Two-sided bounds on the ionization energies of FSN

FSN lies in the yz plane, with z pointing from S to N and F on the +y side. It has F–S = 1.69 Å, S–N = 1.46 Å and ∠FSN = 117°. Ĥ is the Coulomb Hamiltonian of 18 electrons (14 more are frozen) in 11 orbitals: 7a′² 8a′² 9a′² 10a′² 2a″² 11a′² 12a′² 3a″² 13a′² of Hartree–Fock (RHF) in cc-pVDZ, and the lowest 2 of the 3 virtual combinations closest to the STO-3G space. Its rounded integrals define a finite-basis problem, not the continuum one. Energies are in eV, with totals counted from E(RHF) = −551.319 Eh. The Fock levels are 7a′ −43.29 (90% on F), 8a′ −34.74 (56% on N), 9a′ −23.47 (49% on S), 10a′ −18.50 (59% on F), 2a″ −18.23 (83% on F), 11a′ −17.81 (54% on F), 12a′ −14.96 (51% on N), 3a″ −13.94 (52% on S), 13a′ −12.51 (65% on N), 4a″ 3.04 (65% on N) and 14a′ 5.95 (60% on S). Percentages are uncertified weights of orbitals on atoms and, below, of vectors in excitations i → a of the RHF determinant (only the largest are listed).

ψ is the lowest of 642 ¹A′ states (in Cs). Bound the vertical ionization energies I₁ ≤ I₂ ≤ …, counted within each symmetry, to ²A′ and ²A″ states of FSN⁺ in the same orbitals, with trial spaces of up to n + 1 holes and n particles (1h, 2h1p, …) and sharp floors under higher levels. Bounds are rounded outwards. Widths are taken from the printed bounds; other table entries, intermediate steps and diagnostics use unrounded values.

As exceptions, the intervals for I + ε and comparisons between bounds come from the printed numbers. In the tables, the Ritz value θ₁ is an upper bound, and so is rounded up.

A converged Temple bound fixes ψ's energy at −2.2038. Counted from there, Ritz values θ_j are upper bounds on I_j. Let W be the Gram matrix of their residuals, with W₁₁ = σ₁². Let β_m be level m + 1, rounded down after an untimed diagonalization and proved by a Cholesky factorization, so that I_(m+1) ≥ β_m. If θ_m < β_m, the eigenvalues of the m×m matrix θ_j δ_jk − W_jk/√((β_m − θ_j)(β_m − θ_k)) are lower bounds on I₁ to I_m (Lehmann; Temple for m = 1).

²A′ has 2760 states, beginning with 83% 13a′ hole, 77% 12a′ hole, 68% 11a′ hole and 58% 10a′ hole, and β₁ = 13.09, β₂ = 14.80 and β₃ = 15.86. The bare 13a′ hole has θ = 12.513 + 2.204, and 40% of its variance is from 2h1p terms; its largest part is 12% 3a″² 13a′ → 4a″². At 4h3p, θ₁ = 11.234, θ₂ = 13.138, W₁₁ = 2.197, W₂₂ = 2.329 and |W₁₂| = 0.06044. Temple gives I₁ ≥ 11.234 − 2.197/(13.09 − 11.234) > 10.04. For m = 2 the diagonal is 11.234 − 2.197/3.566 = 10.62 and 13.138 − 2.329/1.662 = 11.74, and the coupling 0.06044/√(3.566×1.662) = 0.0248, so I₁ ≥ 10.61 and I₂ ≥ 11.73.
space | size | ms | θ₁ | σ₁ | I₁ ≥ (m = 1) | I₁ ≥ (m = 2) | I₁ ≥ (m = 3) | I₂ without β₁ | I₃ without β₂
1h | 7 | 24 | 14.72 | 9.51 | – | – | – | ≤ 17.17 | ≤ 20.01
2h1p | 88 | 24 | 13.00 | 7.51 | −595 | – | – | ≤ 15.05 | ≤ 16.87
3h2p | 610 | 53 | 11.41 | 2.99 | 6.08 | 4.79 | −6.75 | [8.91, 13.39] | [9.63, 15.21]
4h3p | 1780 | 860 | 11.24 | 1.48 | 10.04 | 10.61 | 10.75 | [12.14, 13.14] | [12.42, 14.87]
At 4h3p, m = 3 is 2.4 times as tight as Temple. At 3h2p, m = 3 is 3.4 times looser than Temple.

²A″ has 2685 states, beginning with 76% 3a″ hole, 63% 2a″ hole, 83% 13a′² → 4a″ and 79% 12a′ 13a′ → 4a″, and β₁ = 15.63, β₂ = 16.02 and β₃ = 17.52. The bare 3a″ hole has θ = 13.940 + 2.204, and 30% of its variance is from 2h1p terms; its largest part is 8.8% 3a″² 13a′ → 4a″ 14a′. At 3h2p, Temple gives I₁ ≥ 13.657 − 2.695²/(15.63 − 13.657) ≈ 9.97.
space | size | ms | θ₁ | σ₁ | I₁ ≥ (m = 1) | I₁ ≥ (m = 2) | I₁ ≥ (m = 3) | I₂ without β₁
1h | 2 | 12 | 16.15 | 8.10 | – | – | – | ≤ 20.44
2h1p | 83 | 19 | 15.22 | 7.24 | −113 | – | – | ≤ 17.77
3h2p | 605 | 46 | 13.66 | 2.70 | 9.97 | −144 | −13.96 | [11.10, 15.95]
4h3p | 1775 | 1000 | 13.51 | 1.27 | 12.74 | 8.63 | 13.02 | [14.50, 15.69]
At 4h3p, m = 3 is 1.6 times as tight as Temple. At 3h2p, m = 2 is 43 times looser than Temple.

The best bounds, including those from β, compare with Koopmans' theorem (ε is the Fock level, as rounded) as follows, for the distinct tabulated levels enclosed to within 2 eV:
state | largest part | I | width/I | Koopmans' −ε | I + ε
1 ²A′ | 83% 13a′ hole | [10.75, 11.24] | 4.5% | 12.51 | [−1.76, −1.27]
2 ²A′ | 77% 12a′ hole | [13.09, 13.14] | 0.38% | 14.96 | [−1.87, −1.82]
1 ²A″ | 76% 3a″ hole | [13.02, 13.51] | 3.7% | 13.94 | [−0.92, −0.43]
3 ²A′ | 68% 11a′ hole | [14.80, 14.87] | 0.47% | 17.81 | [−3.01, −2.94]
2 ²A″ | 63% 2a″ hole | [15.63, 15.69] | 0.38% | 18.23 | [−2.60, −2.54]

The order of 2 ²A′ and 1 ²A″ is not decided.